BC¹⁰⁺ at a bond length of 1: a lower bound from the local energy, built term by term

An electron moves around two fixed nuclei on the z axis: A, of charge 6, at z = −0.5, and B, of charge 5, at z = 0.5. Its distances are a from A and b from B. E is the ground-state energy. In atomic units, without the constant Coulomb energy between A and B,
  H = −∇²/2 + V, with V = −6/a − 5/b.
A large variational calculation gives E ≈ −23.0700 (computed), and the continuum starts at 0. The task is to prove a lower bound without a basis set.

The configurations are |a − b| ≤ 1 ≤ a + b. Let c = (a² + b² − 1)/(2ab), the cosine of the angle between the directions to A and B. The lowest state is unique and has no nodes, so it is a function of a and b. With Δ = ∇²,
  |∇a|² = 1, |∇b|² = 1, ∇a·∇b = c, Δa = 2/a, Δb = 2/b.

The local energy of φ = exp(−S) is
  W = Hφ/φ = V + ΔS/2 − |∇S|²/2.
For any state ψ of this form, integration by parts gives ⟨ψ|H − W|ψ⟩ = ∫|∇ψ − ψ∇φ/φ|²/2 ≥ 0, so E ≥ inf W (Barta's inequality). Here S must be finite inside the region. It may have cusps, but no kink across a surface, which would add a delta function to W. W is concave in the coefficients of S, so optimizing them is a convex problem with one constraint for each configuration, and only a few constraints are active. Adding a multiple of f to S changes W at the rate Δf/2 − ∇S·∇f. It can raise the best bound by at most its coefficient times the sum of these rates, weighted by the active constraints' Lagrange multipliers. Limits are for ε → 0⁺. Where W diverges, the constraint is that its leading coefficient is not negative, and the rates are those of that coefficient. The rates use the printed coefficients. Multipliers and optimized values are only computed. The multipliers add up to 1, apart from those where W diverges, and negligible ones are left out. “Proved” means that W ≥ the bound, with its denominators cleared, was verified rigorously for all configurations by Bernstein subdivision. Proved bounds are rounded down, and the gaps and their percentages come from the bounds and E as printed.

Start with S = αa + βb, for which
  W = (α − 6)/a + (β − 5)/b − α²/2 − β²/2 − αβc.
With β = 5 and α = 6, E ≥ −61 is proved, which leaves a gap of 38 to the computed E.
At the optimum, the active constraints are:
  (1) a = 0.2, b = 1.2 (on the axis, on the side of A): W = −α²/2 − αβ − β²/2 + 5α + 5β/6 − 205/6, multiplier 1
  (2) a = 1 + ε, b = ε (at B): εW → β − 5, multiplier 10
  (3) a = ε, b = 1 + ε (at A): εW → α − 6, multiplier 6
Constraint (1) lies on a = b − 1, where
  W = (β − 5)/b − (α + β)²/2 + (α − 6)/(b − 1).

Each new term comes from a scan of simple ones, with constants sized from the variational wave function. Every candidate in turn is added, with all the coefficients roughly optimized, and one is picked by how much of the gap it closes, with a penalty for a long Δf. The other candidates shown are sampled afterwards, favouring those that gain, but leaving out any that beat it or nearly tie. Pairs of the candidates shown are tried too, though some may be skipped. A pair is kept only if it looks clearly better than those tried that include the term picked and have no tiny coefficient. The search also tries dropping a term that it added earlier, or changing any constant in it. These tries are reported only when they are adopted.

Round 1. About 25 candidates are tried for a term γf, including these:
  f = b²/(3 + b²), Δf = −6(b² − 9)/(3 + b²)³.
  f = a/(1 + b), Δf = 2/(a(1 + b)) − 2a/(b(1 + b)²) − 2c/(1 + b)² + 2a/(1 + b)³.
  f = a², Δf = 6. It makes ε²W → −2γ² at a = 1/ε + 1, b = 1/ε, so γ = 0.
  f = ln(3 − a + b), Δf = −2/(a(3 − a + b)) + 2/(b(3 − a + b)) + 2(c − 1)/(3 − a + b)².
One more from the sample is left out, because its weighted sum of rates is unreliable.
With all the coefficients optimized again:
  f | rates at (1), (2), (3) | weighted sum | best γ | bound
  b²/(3 + b²) | −3.8, 0, 0 | −3.8 | no gain (meaning under about 1% of what is left to gain)
  a/(1 + b) | −2.5, −1, 0.5 | −9.5 | −6.9 | −37
  ln(3 − a + b) | −1.0, 0.5, −0.25 | 2.5 | 20 | −24
Keep ln(3 − a + b), so that S = αa + βb + γ ln(3 − a + b).
With γ = 20.3, β = −4.9 and α = 11.25, E ≥ −24.16 is proved, which leaves a gap of 1.1.
At the optimum, the active constraints are:
  (1) a = 0.162, b = 1.008 (on the side of A): multiplier 0.93
  (2) a = 1.034, b = 0.133 (on the side of B): multiplier 0.07

Round 2. About 20 candidates are tried for a term δf, including these:
  f = ln(0.5 + (a − b)²), Δf = 4(a − b)/(a(0.5 + (a − b)²)) − 4(a − b)/(b(0.5 + (a − b)²)) + 4(1 − c)/(0.5 + (a − b)²) + 8(a − b)²(c − 1)/(0.5 + (a − b)²)².
  f = ln(0.3 + ab), Δf = −10(3 − 9a² − 9b² − 10a³b − 10ab³)/(ab(3 + 10ab)²).
  f = ab/(a + b), Δf = −2(ab − a⁴ − a³b − ab³ − b⁴)/(ab(a + b)³).
  f = a². It makes ε²W → −2δ² at a = 1/ε + 1, b = 1/ε, so δ = 0.
  f = ln(0.3 + a), Δf = 2/(a(0.3 + a)) − 1/(0.3 + a)².
  f = ab/(0.5 + a + b), Δf = 2a/(b(0.5 + a + b)) + 2b/(a(0.5 + a + b)) + 2c/(0.5 + a + b) − 2a(2 + c)/(0.5 + a + b)² − 2b(2 + c)/(0.5 + a + b)² + 4ab(1 + c)/(0.5 + a + b)³.
  f = ln(0.1 + a), Δf = 2/(a(0.1 + a)) − 1/(0.1 + a)².
With all the coefficients optimized again:
  f | rates at (1), (2) | weighted sum | best δ | bound
  ln(0.5 + (a − b)²) | −0.69, −6.2 | −1.1 | −0.74 | −23.43
  ln(0.3 + ab) | −2.0, 2.3 | −1.7 | −0.16 | −23.91
  ab/(a + b) | −0.51, 1.1 | −0.40 | −0.45 | −24.00
  ln(0.3 + a) | −2.0, −1.9 | −2.0 | −0.084 | −24.02
  ab/(0.5 + a + b) | −0.24, 0.93 | −0.16 | −1.4 | −23.96
  ln(0.1 + a) | −6.7, −2.3 | −6.4 | −0.030 | −24.00
Keep ln(0.5 + (a − b)²), so that S = αa + βb + γ ln(3 − a + b) + δ ln(0.5 + (a − b)²).
With δ = −0.74, γ = 11.5, β = −1.7 and α = 7.92, E ≥ −23.45 is proved, which leaves a gap of 0.38.
At the optimum, the active constraints are:
  (1) a = 0.23, b = 0.94 (on the side of A): multiplier 0.753
  (2) a = 0.09, b = 1.09 (on the axis, on the side of A): multiplier 0.24
  (3) a = 1.09, b = 0.09 (on the axis, on the side of B): multiplier 0.007
Constraint (3) lies on a = 1 + b, where
  W = (6β + 3γ − 8δ − 30)/(6b) − (α + β)²/2 + (6α − 3γ + 8δ − 36)/(6(1 + b)).

Round 3. About 19 candidates are tried for a term ηf, including these:
  f = ab/(1 + a + b), Δf = −(1 − 3a² + 2ab − 3b² − 2a³ − 2b³)/(ab(1 + a + b)²).
  f = ln(0.2 + (a − b)²), Δf = 4(a − b)/(a(0.2 + (a − b)²)) − 4(a − b)/(b(0.2 + (a − b)²)) + 4(1 − c)/(0.2 + (a − b)²) + 8(a − b)²(c − 1)/(0.2 + (a − b)²)².
  f = ab/(3 + a + b), Δf = 2a/(b(3 + a + b)) + 2b/(a(3 + a + b)) + 2c/(3 + a + b) − 2a(2 + c)/(3 + a + b)² − 2b(2 + c)/(3 + a + b)² + 4ab(1 + c)/(3 + a + b)³.
  f = a/(1 + b).
  f = ln(1 + ab), Δf = −(1 − 3a² − 3b² − a³b − ab³)/(ab(1 + ab)²).
  f = b²/(0.3 + b²), Δf = 6/(0.3 + b²) − 14b²/(0.3 + b²)² + 8b⁴/(0.3 + b²)³.
  f = ab/(a + b).
With all the coefficients optimized again:
  f | rates at (1), (2), (3) | weighted sum | best η | bound
  ab/(1 + a + b) | −0.717, 2.24, 2.24 | 0.013 | no gain
  ln(0.2 + (a − b)²) | 4.7, −17, −17 | −0.66 | −0.16 | −23.38
  ab/(3 + a + b) | −0.333, 1.27, 1.27 | 0.063 | 1.6 | −23.36
  a/(1 + b) | −0.78, 2.2, −9.4 | −0.13 | −0.51 | −23.39
  ln(1 + ab) | −1.25, 4.75, 4.75 | 0.23 | 0.27 | −23.40
  b²/(0.3 + b²) | 0.21, −1.9, 5.6 | −0.26 | −0.27 | −23.39
  ab/(a + b) | −1.5, 3.5, 3.5 | −0.27 | −0.13 | −23.41
Keep ab/(3 + a + b), so that S = αa + βb + γ ln(3 − a + b) + δ ln(0.5 + (a − b)²) + ηab/(3 + a + b).
With η = 1.6, δ = −0.8, γ = 9.3, β = −1.07 and α = 6.9, E ≥ −23.38 is proved, which leaves a gap of 0.31.
At the optimum, the active constraints are:
  (1) a = 0.186, b = 0.893 (on the side of A): multiplier 0.59
  (2) a = 0.146, b = 1.146 (on the axis, on the side of A): multiplier 0.4
  (3) a = 1.15, b = 0.15 (on the axis, on the side of B): multiplier 0.01

Round 4. About 18 candidates are tried for a term ζf, including these:
  f = ln(1 + b), Δf = 2/(b(1 + b)) − 1/(1 + b)².
  f = ln(0.3 + b), Δf = 2/(b(0.3 + b)) − 1/(0.3 + b)².
  f = ln(0.2 + (a − b)²).
  f = (a − b)⁶, Δf = 12(a − b)⁵/a − 12(a − b)⁵/b + 60(1 − c)(a − b)⁴.
With all the coefficients optimized again:
  f | rates at (1), (2), (3) | weighted sum | best ζ | bound
  ln(1 + b) | 1.8, −2.6, −0.045 | 0.022 | no gain
  ln(0.3 + b) | 2.76, −3.98, −1.62 | 0.020 | no gain
  ln(0.2 + (a − b)²) | 6.3, −10, −9.7 | −0.38 | −0.18 | −23.295
  (a − b)⁶ | 16, −36, −35 | −5.3 | −0.0036 | −23.355
Keep ln(0.2 + (a − b)²), so that S = αa + βb + γ ln(3 − a + b) + δ ln(0.5 + (a − b)²) + ηab/(3 + a + b) + ζ ln(0.2 + (a − b)²).
With ζ = −0.18, η = 2, δ = −0.48, γ = 10, β = −1.39 and α = 7.1, E ≥ −23.31 is proved, which leaves a gap of 0.24.
At the optimum, the active constraints are:
  (1) a = 0.143, b = 0.99 (on the side of A): multiplier 0.39
  (2) a = 0.147, b = 1.014 (on the side of A): multiplier 0.24
  (3) a = 0.2, b = 1.2 (on the axis, on the side of A): multiplier 0.21
  (4) a = 0.315, b = 0.685 (between A and B, on the side of A): multiplier 0.15
  (5) a = 1.2, b = 0.2 (on the axis, on the side of B): multiplier 0.01

Round 5. About 17 candidates are tried for a term κf, including these:
  f = ln(0.3 + ab).
  f = (a − b)⁶.
  f = b²/(1 + b²), Δf = −2(b² − 3)/(1 + b²)³.
  f = ln(1 + b).
  f = a². It makes ε²W → −2κ² at a = 1/ε + 1, b = 1/ε, so κ = 0.
  f = ln(0.3 + a).
One more from the sample is left out, because its weighted sum of rates is unreliable.
With all the coefficients optimized again:
  f | rates at (1), (2), (3), (4), (5) | weighted sum | best κ | bound
  ln(0.3 + ab) | −0.017, −0.67, −6.4, −0.42, −6.4 | −1.6 | −0.034 | −23.249
  (a − b)⁶ | 15, 11, −25, 1.4, −25 | 3.2 | 0.0027 | −23.290
  b²/(1 + b²) | 0.12, −0.38, −2.4, 3.7, 0.30 | 0.0096 | no gain
  ln(1 + b) | 0.244, −0.257, −2.59, 3.45, −1.43 | −0.0072 | no gain
  ln(0.3 + a) | −0.22, −0.75, −4.6, −3.7, −3.9 | −1.8 | −0.031 | −23.247
Keep ln(0.3 + a), so that S = αa + βb + γ ln(3 − a + b) + δ ln(0.5 + (a − b)²) + ηab/(3 + a + b) + ζ ln(0.2 + (a − b)²) + κ ln(0.3 + a).
With κ = −0.03, ζ = −0.17, η = 1.7, δ = −0.51, γ = 10.5, β = −1.49 and α = 7.337, E ≥ −23.251 is proved, which leaves a gap of 0.18.
The search went further, but those steps are left out, as each gained little or was not proved.

In all, S = 7.337a − 1.49b + 10.5 ln(3 − a + b) − 0.51 ln(0.5 + (a − b)²) + 1.7ab/(3 + a + b) − 0.17 ln(0.2 + (a − b)²) − 0.03 ln(0.3 + a)
gives E ≥ −23.251. The gap is 0.48% of the first one, and 0.78% of the binding energy. Optimized, all the terms give −23.247, and leaving out one that was added earlier would give:
  without ln(3 − a + b): −24.08
  without ln(0.5 + (a − b)²): −23.37
  without ab/(3 + a + b): −23.33
  without ln(0.2 + (a − b)²): −23.31